A two-dimensional donor in a magnetic field B = 0.1

With a fixed charge and no spin, H = ½(p + A)² − 1/r, with A = (−0.05y, 0.05x), in effective atomic units. Enclose E, the lowest level with L_z = m = −3, in the 2D continuum.

Bounds, including intermediate ones, are rounded outwards (lower ones down, upper ones up), and each ε up to which W ≥ 0 is proved is rounded down. Gaps and percentages come from the printed numbers.

In this sector H = H₀ − 1/r with H₀ = ½p² + 0.00125r² − 0.15. Its transverse frequency is 0.05. Its spectrum in the sector starts at E₀ = 4·0.05 − 0.15 = 0.05.

Dropping the diamagnetic term leaves the Coulomb level n = 7/2, so E ≥ −2/49 − 0.15. By the diamagnetic inequality, E ≥ −2. The tangent 0.00125r² ≥ 0.1046 − 2.18875/r² turns |m| = 3 into 2.15 and n into 2.65, so E ≥ −0.1166. Giving 0.26p² to the attraction puts its level n = 7/2 at −(2/49)/0.52. Then H₀ − 0.26p² starts at 0.2·√0.48 − 0.15 ≥ −0.0115. Together, E ≥ −0.0900. From above, the trial function r³ e^(−λr) with n = 7/2 has ⟨H⟩ = 0.5λ² − (2/7)λ − 0.15 + 0.0225/λ², and λ = 0.55 gives E ≤ −0.0815.

To prove E ≥ ε, show that H − ε has no negative eigenvalue. For a share t of the kinetic energy, write H − ε = [t(p² + λ²)/2 − 1/r] + W. The bracket is diagonal in the Sturmians, which are Coulomb functions with the common exponent λ and ⟨1/r⟩ = 1. Its entries are tλn − 1, with n = radial nodes + |m| + ½, so only the first few are negative. If W ≥ 0, then W ≥ WP(PWP)⁻¹PW for any projector P (Aronszajn), and with P on a few Sturmians that leaves a finite matrix. For one function φ, with w = ⟨s, Wφ⟩ on each Sturmian s, the determinant changes sign, so that one negative eigenvalue is lifted, if ⟨φ, Wφ⟩ + Σw²/(tλn − 1) < 0. Sturmians left out of a table have w = 0.

Take t = 0.4643, λ = 0.6 and ε = −0.0872. Then H₀ − 0.23215p² starts at 0.2·√0.5357 − 0.15 ≥ −0.0036170. That is at least ε + tλ²/2 = −0.003626, so W ≥ 0. For the single Sturmian φ with n = 7/2,
  Wφ = [1.12497/r − 0.2428 + 0.00125r²]φ.
The table has each operator's element between s and φ at λ = 1. By scaling, w is their sum with the weights −0.2428/0.6 ≈ −0.404667 and 0.00125/0.6³ ≈ 0.00578704, plus 1.12497 for s = φ.
s (n) | overlap | r² | w | tλn − 1 | w²/(tλn − 1)
7/2 | 7/2 | 63 | 0.07322 | −0.02497 | −0.2147
9/2 | −√7/2 | −27√7 | 0.1219 | 0.25361 | 0.05859
11/2 | 0 | 27√7/2 | 0.2067 | 0.53219 | 0.08028
13/2 | 0 | −3√21/2 | −0.03978 | 0.81077 | 0.001952
The last column and ⟨φ, Wφ⟩ = 0.07322 add up to −6.6e-4 < 0. That lifts the bracket's only negative entry, so E ≥ −0.0872.

Now P takes all Sturmians with n ≤ N. The upper bound is Rayleigh–Ritz's in the same shells, with its own λ, and both are checked in interval arithmetic.
N | functions | λ | t | lower | upper | gap/binding | seconds, given λ
7/2 | 1 | 0.6 | 0.4643 | −0.08720 | −0.0815 | 0.042 | 0.01
9/2 | 2 | 0.75 | 0.3499 | −0.08718 | −0.0858 | 0.010 | 0.01
11/2 | 3 | 0.65 | 0.4218 | −0.087027 | −0.08670 | 0.0024 | 0.01
15/2 | 5 | 0.7 | 0.3837 | −0.0870166 | −0.086995 | 1.6e-4 | 0.01
19/2 | 7 | 0.7 | 0.3837 | −0.0870139 | −0.0870113 | 1.9e-5 | 0.01
25/2 | 10 | 0.8 | 0.3189 | −0.087012400 | −0.087012351 | 3.6e-7 | 0.01
The binding energy obeys 0.137012351 ≤ E₀ − E ≤ 0.137012400, and relative gaps use its lower end. The earlier lower bounds fall short of the best upper one by 76% (free atom), 1400% (diamagnetic inequality), 22% (tangent), 2.2% (shared kinetic energy) and 0.14% (one-function projection). For a host like InP (mass 0.08, permittivity 12.5) the energy unit is 13.9 meV, so this level lies about 1.90 meV below E₀ at 0.963 T.

Perturbation theory from −2/49 adds 0.125625 at first order, and −2.398 (|m| = 3) at second order. Its total, −2.31, is below the best lower bound by 1620% of the binding energy.

At N = 19/2 and λ = 0.7, a small t leaves more Sturmians with tλn < 1, and a large t makes W ≥ 0 fail sooner:
t | 1/(tλ) | W ≥ 0 is proved up to ε = | lower
0.04 | 35.7 | 0.0361 | none found
0.1 | 14.3 | 0.0152 | none found
0.2 | 7.14 | −0.0202 | −0.087042
0.3837 | 3.72 | −0.0870 | −0.0870139
0.69 | 2.07 | −0.2077 | −0.208

The best Ritz function's moments (uncertified), with the first trial's in brackets, are ⟨1/r⟩ ≈ 0.153 (0.157) and ⟨r²⟩ ≈ 55.7 (59.5).

Other levels, bounded the same way:
sector | level | lower | upper | level − E ≥ | ≤
m = 0 | 1 | −1.99954 | −1.99953 | −1.91253 | −1.91251
m = −1 | 1 | −0.25924 | −0.25923 | −0.17223 | −0.17221
m = −2 | 1 | −0.12821 | −0.12820 | −0.04120 | −0.04118

Varying B:
B | E₀ | binding at least | at most
0.035 | 0.0175 | 0.08819 | 0.08820
0.07 | 0.035 | 0.11725 | 0.11727
0.1 | 0.05 | 0.13701 | 0.13702
0.14 | 0.07 | 0.15934 | 0.15935